Sums of squares for the gap of a spin-2 chain with a deformed double valence bond

On an infinite chain with the spin-2 states |2⟩, |1⟩, |0⟩, |−1⟩, |−2⟩, Ω has amplitudes ⋯A(s₁)A(s₂)⋯, where
A(2) = [[0,0,9], [0,0,0], [0,0,0]]
A(1) = [[0,3,0], [0,0,−3], [0,0,0]]
A(0) = [[1,0,0], [0,−2,0], [0,0,1]]
A(−1) = [[0,0,0], [−1,0,0], [0,1,0]]
A(−2) = [[0,0,0], [0,0,0], [1,0,0]]
In H = Σhᵢ, each h projects 2 adjacent sites on the kernel of their density matrix in Ω. Bound the bulk gap Δ.

All bounds are rounded outwards (lower ones down, upper ones up). The factor after “at least” comes from the printed bounds, and is rounded down.

The entries of A(s₁)A(s₂) give the 2-site states that occur in Ω:
(1,1): 9|2,−2⟩ − 3|1,−1⟩ + |0,0⟩
(1,2): 9|2,−1⟩ − 6|1,0⟩ + 3|0,1⟩
(1,3): 9|2,0⟩ − 9|1,1⟩ + 9|0,2⟩
(2,1): −3|1,−2⟩ + 2|0,−1⟩ − |−1,0⟩
(2,2): −3|1,−1⟩ + 4|0,0⟩ − 3|−1,1⟩
(2,3): −3|1,0⟩ + 6|0,1⟩ − 9|−1,2⟩
(3,1): |0,−2⟩ − |−1,−1⟩ + |−2,0⟩
(3,2): |0,−1⟩ − 2|−1,0⟩ + 3|−2,1⟩
(3,3): |0,0⟩ − 3|−1,1⟩ + 9|−2,2⟩
They span 9 of 25 dimensions. Products of length 2 span all 3×3 matrices and 3 sites have exactly 9 zero-energy states. So on any longer stretch those differ only by their end indices, and Ω is the infinite chain's only one. The range of h, split into the parts P that it does not mix, is the orthogonal complement, spanned by these orthogonal vectors (squared norms in brackets):
P₁: φ₁ = |2,2⟩ (1); φ₂ = |2,1⟩ (1); φ₃ = |1,2⟩ (1); φ₄ = |−1,−2⟩ (1); φ₅ = |−2,−1⟩ (1); φ₆ = |−2,−2⟩ (1)
P₂: φ₇ = |2,0⟩ + |1,1⟩ (2); φ₈ = |2,0⟩ − |1,1⟩ − 2|0,2⟩ (6)
P₃: φ₉ = |2,−1⟩ + |1,0⟩ − |0,1⟩ − |−1,2⟩ (4); φ₁₀ = |2,−1⟩ + 3|1,0⟩ + 3|0,1⟩ + |−1,2⟩ (20)
P₄: φ₁₁ = |2,−2⟩ + 3|1,−1⟩ − 3|−1,1⟩ − |−2,2⟩ (20); φ₁₂ = |2,−2⟩ + 6|1,−1⟩ + 9|0,0⟩ + 6|−1,1⟩ + |−2,2⟩ (155)
P₅: φ₁₃ = |1,−2⟩ + |0,−1⟩ − |−1,0⟩ − |−2,1⟩ (4); φ₁₄ = |1,−2⟩ + 3|0,−1⟩ + 3|−1,0⟩ + |−2,1⟩ (20)
P₆: φ₁₅ = |0,−2⟩ + |−1,−1⟩ (2); φ₁₆ = |0,−2⟩ − |−1,−1⟩ − 2|−2,0⟩ (6)

The transfer map E(X) = ΣA(s)XA(s)ᵀ is [[1,9,81], [1,4,9], [1,1,1]] on X₁₁,X₂₂,X₃₃, [[−2,−9], [−1,−2]] on X₁₂,X₂₃ (likewise transposed) and 1 on X₁₃ (likewise transposed). From (x + 8)(x + 5)²(x − 1)⁴(x² − 14x + 22) = 0 its top eigenvalue is λ = 7 + 3√3, with left eigenvector L = diag(1, 2.196, 9) and right R = diag(1, 0.2440, 0.1111). The next in modulus is −8, so the correlation length is 2.37.

Upper bound. Superpose, with phases zˣ = e^(ikx), the states in which site x has B in place of A, where B(2) = 0, B(1) = 0, B(0) = e₁₁ + e₃₃, B(−1) = −e₂₁ + e₃₂, B(−2) = 2e₃₁ in matrix units eᵢⱼ. A term of H feels only the copies with B under it, and each φ with N ≠ 0 contributes (from unrounded λ, L and R, here and below):
φ | N = ⟨φ|BA + zAB⟩ | tr(N†LNR)/‖φ‖²
φ₇ | 9ze₁₃ | 4.500
φ₈ | (−18+9z)e₁₃ | 7.500 − 6.000 cos k
φ₉ | (−3+9z)e₁₂ + (9−3z)e₂₃ | 10.98 − 6.588 cos k
φ₁₀ | (9+9z)e₁₂ + (−9−9z)e₂₃ | 3.953 + 3.953 cos k
φ₁₁ | 9ze₁₁ + (9−9z)e₂₂ − 9e₃₃ | 12.44 − 4.341 cos k
φ₁₂ | (9+9z)e₁₁ + (−18−18z)e₂₂ + (9+9z)e₃₃ | 4.331 + 4.331 cos k
φ₁₃ | (1−3z)e₂₁ + (−3+z)e₃₂ | 10.98 − 6.588 cos k
φ₁₄ | (−3−3z)e₂₁ + (3+3z)e₃₂ | 3.953 + 3.953 cos k
φ₁₅ | ze₃₁ | 4.500
φ₁₆ | (−2+z)e₃₁ | 7.500 − 6.000 cos k
The sum 70.64 − 17.28 cos k, over λ²tr(LR) = 377.2, is the energy per site: 0.2331 at k = π. Less their component 0.789 along Ω, copies 0,1,2,3 sites apart overlap by 0.749, −0.486, 0.363, −0.231, and the Fourier sum of all overlaps is the squared norm per site, 3.796. So Δ ≤ 0.0615. The single mode Σₓe^(ikx)(Oₓ − ⟨O⟩)Ω with O = Sᶻ and k = π gives 0.0615. Optimizing B on 1, 2, 3 sites (36, 180, 900 parameters, 5 s) gives Δ ≤ 0.0615, 0.0514, 0.0502 at k = π.

Lower bounds. Let εₘ be the least nonzero level of m consecutive terms with open ends. Terms more than 1 apart commute, so their products are ≥ 0, and ‖h‖ ≤ 1. Squaring the block and adding its translates, as Knabe did, then gives Δ ≥ (mεₘ − 1)/(m − 1), which no length below makes positive. More flexibly, a semidefinite program makes Σᵢⱼhᵢhⱼ/(m − |i − j|) − γΣhᵢ/m + Y⊗1 − 1⊗Y ≥ 0 on the block, where Y acts on the excited states of m − 1 terms, within each class of strings that they connect. Over all translates Y cancels and only distant products are missing, so H² ≥ γH and Δ ≥ γ.
m | largest matrix | εₘ ≥ | unknowns in Y | γ | seconds
2 | 19 | 0.1455 | 21 | fails (≈ −0.69) | 0.05
3 | 85 | 0.1311 | 768 | fails (≈ −0.028) | 0.7
4 | 381 | 0.1115 | – | not run | 0.4

So Δ ≤ 0.0502, and none of these lower bounds is positive. The level ε₄ exceeds Δ by a factor of at least 2.2. A ring of 6 sites has gap 0.0450 (uncertified).